Gap of a frustration-free condensate with 4 modes

N bosons with annihilators a, b, c, d have the Hamiltonian H/N, where H = B₁†B₁ + B₂†B₂ + B₃†B₃ + B₄†B₄ + B₅†B₅ and
B₁ = a² − b²
B₂ = ab − b²
B₃ = ad − bd
B₄ = 4ad − c²
B₅ = 4bd − c²
Bound the least nonzero level Δ as N → ∞.

All bounds are rounded outwards (lower ones down, upper ones up). The percentage width comes from the printed bounds.

H is a sum of positive terms hᵢⱼ, one for each pair of particles. On monomials in the creation operators it acts by differentiation, and is an integer matrix. It conserves n(c) + 2n(d). Two particles: H = [[2,0,−2], [0,1,−2], [−2,−1,4]] on a²,ab,b²; H = [[17,−1,−8], [−1,17,−8], [−4,−4,4]] on ad,bd,c²; and H = 0 on any other pair. So a pair term has norm 20.

Upper bounds. A condensate φ on which every B vanishes has zero energy. Move one boson to an eigenvector of the weighted sum of ∇B∇Bᵀ/|φ|². That state is an eigenstate of H/N up to an error of order 1/√N, so each nonzero eigenvalue x is at least Δ. A search for condensates with low x gave these examples. By amplitudes a:b:c:d,
0:0:0:1 has [[17,−1,0,0], [−1,17,0,0], [0,0,0,0], [0,0,0,0]], x²(x − 16)(x − 18) = 0, so Δ ≤ 16.
1:1:0:0 has [[5,−5,0,0], [−5,5,0,0], [0,0,0,0], [0,0,0,32]]/2, x²(x − 5)(x − 16) = 0, so Δ ≤ 5.
9:9:12:4 has [[677,−421,−384,576], [−421,677,−384,576], [−384,−384,1152,−1728], [576,576,−1728,2592]]/322, x²(161x − 549)(161x − 2000) = 0, so Δ ≤ 549/161.
1:1:2:1 has [[22,−6,−16,16], [−6,22,−16,16], [−16,−16,32,−32], [16,16,−32,32]]/7, x²(x − 4)(7x − 80) = 0, so Δ ≤ 4.
1:1:4:4 has [[277,−21,−128,64], [−21,277,−128,64], [−128,−128,128,−64], [64,64,−64,32]]/34, x²(17x − 149)(17x − 208) = 0, so Δ ≤ 149/17.

Lower bounds. H² sums products of pair terms that coincide (≥ 0), share one particle (T) or are disjoint (R ≥ 0). If T + tR ≥ κH for n particles and some fixed t, averaging over the n-subsets of N particles gives T + tR(n − 3)/(N − 3) ≥ κH(N − 2)/(n − 2). For large N the left side is at most H², so Δ ≥ κ/(n − 2). For n = 3, κ is the least generalized eigenvalue away from the zero mode. On the classes of connected states on which H acts:
a³,a²b,ab²,b³: H = [[6,0,−2,0], [0,4,−2,−6], [−6,−2,6,−6], [0,−2,−2,12]], T = [[24,0,−12,12], [0,18,−2,−48], [−36,−2,36,−66], [12,−16,−22,102]], 3κ³ − 48κ² + 225κ − 320 = 0, κ = 2.818
a²c,abc,b²c: H = [[2,0,−2], [0,1,−2], [−2,−1,4]], T = [[0,0,0], [0,0,0], [0,0,0]], κ² = 0, κ = 0
a²d,abd,ac²,b²d,bc²: H = [[36,−1,−8,−2,0], [−2,35,−8,−4,−8], [−8,−4,4,0,0], [−2,−2,0,38,−8], [0,−4,0,−8,4]], T = [[714,−35,−152,−132,24], [−70,652,−136,−210,−120], [−152,−68,32,32,32], [−132,−105,32,854,−160], [24,−60,32,−160,32]], (κ − 16)(109κ³ − 3105κ² − 23021κ + 828720) = 0, κ = −15.72
acd,bcd,c³: H = [[17,−1,−24], [−1,17,−24], [−4,−4,12]], T = [[64,64,−192], [64,64,−192], [−32,−32,96]], κ(κ − 8) = 0, κ = 0
ad²,bd²,c²d: H = [[34,−2,−8], [−2,34,−8], [−8,−8,4]], T = [[580,−68,−128], [−68,580,−128], [−128,−128,64]], (κ − 16)(κ − 18) = 0, κ = 16
That proves nothing.
For n = 4, t = 1, κ is the least generalized eigenvalue away from the zero mode. On the worst classes of connected states on which H acts:
a³c,a²bc,ab²c,b³c: H = [[6,0,−2,0], [0,4,−2,−6], [−6,−2,6,−6], [0,−2,−2,12]], T + R = [[24,0,−12,12], [0,18,−2,−48], [−36,−2,36,−66], [12,−16,−22,102]], 3κ³ − 48κ² + 225κ − 320 = 0, κ = 2.818
a³d,a²bd,a²c²,ab²d,abc²,b³d,b²c²: H = [[57,−1,−8,−2,0,0,0], [−3,55,−8,−4,−8,−6,0], [−12,−4,6,0,0,0,−2], [−6,−4,0,57,−8,−9,−8], [0,−8,0,−8,5,0,−2], [0,−2,0,−3,0,63,−8], [0,0,−2,−4,−1,−12,8]], T + R = [[2370,−74,−336,−212,24,24,32], [−222,2172,−304,−350,−288,−636,112], [−504,−152,80,48,32,48,−16], [−636,−350,96,2406,−296,−924,−272], [72,−288,64,−296,72,144,48], [24,−212,32,−308,48,3072,−384], [48,56,−16,−136,24,−576,96]], κ = −8.482
a²cd,abcd,ac³,b²cd,bc³: H = [[36,−1,−24,−2,0], [−2,35,−24,−4,−24], [−8,−4,12,0,0], [−2,−2,0,38,−24], [0,−4,0,−8,12]], T + R = [[842,29,−648,−132,72], [58,780,−600,−82,−552], [−216,−100,192,32,96], [−132,−41,96,982,−672], [24,−92,96,−224,192]], (κ − 24)(109κ³ − 3977κ² + 1819κ + 691992) = 0, κ = −11.35
a²d²,abd²,ac²d,b²d²,bc²d,c⁴: H = [[70,−2,−8,−2,0,0], [−4,69,−8,−6,−8,0], [−16,−8,21,0,−1,−48], [−2,−3,0,72,−8,0], [0,−8,−1,−16,21,−48], [0,0,−4,0,−4,24]], T + R = [[3744,−206,−552,−260,40,384], [−412,3624,−520,−692,−504,768], [−1104,−520,424,96,216,−1152], [−260,−346,48,4024,−560,384], [80,−504,216,−1120,424,−1152], [64,64,−96,64,−96,480]], κ = 1.669
That proves nothing.

Lower bounds on Δ as n grows. Knabe's version uses only the n-particle gap ε and the pair term's norm, and the other columns are κ/(n − 2):
n | largest matrix | gap ε of H ≥ | Knabe (ε − 20)/(n − 2) | t = 0 | t = 1 | t = 100 | seconds
3 | 5 | 1.438 | none | fails (≈ −16) | fails (≈ −16) | fails (≈ −16) | 0.02
4 | 7 | 4.099 | none | fails (≈ −5.7) | fails (≈ −5.7) | fails (≈ −5.7) | 0.03
5 | 9 | 7.221 | none | fails (≈ −3.3) | fails (≈ −2.1) | 2.75 | 0.05
7 | 15 | 15.82 | none | fails (≈ −0.92) | 0.664 | 3.05 | 0.09
10 | 26 | 26.36 | 0.795 | 0.315 | 1.90 | 3.16 | 0.2
15 | 51 | 43.6 | 1.81 | 1.05 | 2.56 | 3.24 | 0.4
25 | 126 | 77.72 | 2.50 | 1.52 | 2.96 | 3.311 | 2

So 3.311 ≤ Δ ≤ 549/161, a width of 2.9% of the upper bound. A worst state (uncertified) at n = 25, t = 100 has mean composition 25:24:46:5%, against 25:25:45:5% for the best condensate above.